The one-dimensional soft-Coulomb model of [Li–He–H]²⁺

Four electrons on a continuous line repel by w(r) = 1/√(r² + 2.25), in atomic units. Fixed nuclei of charges 3, 2 and 1 at x = −1.5, 0 and 1.5 attract each with v(x) = −3/√((x + 1.5)² + 2.25) − 2/√(x² + 2.25) − 1/√((x − 1.5)² + 2.25). E is the lowest singlet, and E′ the second singlet. Nuclear repulsion is not included.

Bounds, including those on v, orbital energies and Onsager's cost, are rounded outwards (lower ones down, upper ones up). Gaps and the percentage recovered come from the printed numbers.

Cutting the line at ±14 with Neumann conditions can only lower E, and v ≥ −0.445 outside. With one, two, three or four electrons out there, their repulsion dropped and the rest bounded as below, the energy is at least −7.057 − 0.445 = −7.502, −5.506 − 2 × 0.445 = −6.396, −3.024 − 3 × 0.445 = −4.359 or −4 × 0.445 = −1.780. So a lower bound for |x| < 14 holds on the whole line, up to −7.502.

At the nuclei, v(−1.5) = −2 − 2/√4.5 − 1/√11.25 = −3.241, v(0) = −3/√4.5 − 4/3 − 1/√4.5 = −3.219 and v(1.5) = −3/√11.25 − 2/√4.5 − 2/3 = −2.504. Inside the cuts, orbitals 1 to 4 have energies of at least −3.024, −2.402, −1.873, −1.458. Dropping w gives E ≥ −2 × 3.024 − 2 × 2.402 = −10.852.

Onsager: w is positive definite, so the four electrons with countercharges 1.8, 1 and 0.9 at −1.5, 0 and 1.5 have energy ≥ 0, self-terms included. In place of their repulsion, v becomes −1.2/√((x + 1.5)² + 2.25) − 1/√(x² + 2.25) − 0.1/√((x − 1.5)² + 2.25), at a cost of ½(4 + 1.8² + 1² + 0.9²)w(0) + 2.7w(1.5) + 1.62w(3) ≤ 4.773. The new levels inside the cuts give E ≥ −2 × 1.129 − 2 × 0.740 − 4.773 = −8.511, recovering 88% of w's effect (about 2.67).

A preliminary trial state gives E ≤ −8.18. Bazley's inequality w ≥ P[P(w + c)⁻¹P]⁻¹P − c holds for any projection P and shift c > 0. If P keeps the orbital products with energy under the cutoff −8.18 + 6c, all others stay at or above −8.18, and a finite matrix gives the bound. Projected singly, the pairs in the orbitals (1,1,2,2), even or odd under exchange, would trade means for harmonic means:
pair | number | ⟨w⟩ | 1/⟨1/(w + 0.02)⟩ − 0.02
(1,1) even | 1 | 0.551 | 0.527
(1,2) odd | 3 | 0.474 − 0.065 ≈ 0.409 | 0.384
(1,2) even | 1 | 0.474 + 0.065 ≈ 0.539 | 0.510
(2,2) even | 1 | 0.452 | 0.395
First order is about −10.852 + 0.551 + 3 × 0.409 + 0.539 + 0.452 ≈ −8.083. The cutoff −8.06 keeps 54 singlets and gives −8.193. The best trial state's main configurations in the first eight orbitals have these uncertified weights.
orbitals | energy | in that matrix's lowest state | in the best trial state
(1,1,2,2) | −2 × 3.024 − 2 × 2.402 = −10.852 | 0.8830 | 0.8799
(1,1,2,4) | −2 × 3.024 − 2.402 − 1.458 = −9.908 | 0.0714 | 0.0728
(1,2,2,3) | −3.024 − 2 × 2.402 − 1.873 = −9.701 | 0.0320 | 0.0330
(1,1,3,3) | −2 × 3.024 − 2 × 1.873 = −9.794 | 0.0078 | 0.0080
(1,1,2,3) | −2 × 3.024 − 2.402 − 1.873 = −10.323 | 0.0049 | 0.0050
(1,1,4,4) | −2 × 3.024 − 2 × 1.458 = −8.964 | 0.0003 | 0.0003
(1,2,3,4) | −3.024 − 2.402 − 1.873 − 1.458 = −8.757 | 0.0002 | 0.0002
all others | – | 0.0004 | 0.0008

Rayleigh–Ritz with walls at ±14 gives upper bounds, and gaps are relative to w's effect, 2.67.
c | cutoff | Neumann states | lower | upper | gap | time
0.02 | −8.06 | 54 | −8.1922 | −8.1849 | 0.27% | 0.18 s
0.15 | −7.28 | 140 | −8.1879 | −8.1855 | 0.090% | 0.32 s
0.3 | −6.38 | 375 | −8.18652 | −8.18575 | 0.029% | 0.60 s
0.5 | −5.18 | 1101 | −8.18606 | −8.18581 | 0.0094% | 1.9 s
At the fixed cutoff −6.38, c = 0.015 gives −8.18717, c = 0.15 gives −8.18675, c = 0.3 gives −8.18652 and c = 0.33 gives only the omitted states' −6.38 − 6 × 0.33 = −8.36. Altogether −8.18606 ≤ E ≤ −8.18581.

The same method encloses the other state.
state | bound without w (inside the cuts) | main orbitals and weight | lower | upper | minus E
second singlet | −10.323 | (1,1,2,3), 77% | −7.74963 | −7.74941 | [0.43618, 0.43665]

Moving the three nuclei gives:
spacings | nuclear repulsion | that plus E | E′ − E
0.5, 0.5 | 8w(0.5) + 3w(1) = 6.7237 | [−2.1495, −2.1482] | [0.4773, 0.4798]
1, 1 | 8w(1) + 3w(2) = 5.6376 | [−2.94099, −2.94003] | [0.46631, 0.46815]
1.5, 1.5 | 8w(1.5) + 3w(3) = 4.665663 | [−3.52040, −3.52014] | [0.43618, 0.43665]
2, 2 | 8w(2) + 3w(4) = 3.9022 | [−3.86762, −3.86698] | [0.39143, 0.39336]
3, 3 | 8w(3) + 3w(6) = 2.8702 | [−4.14879, −4.14780] | [0.30055, 0.30249]
The total falls at each step outwards.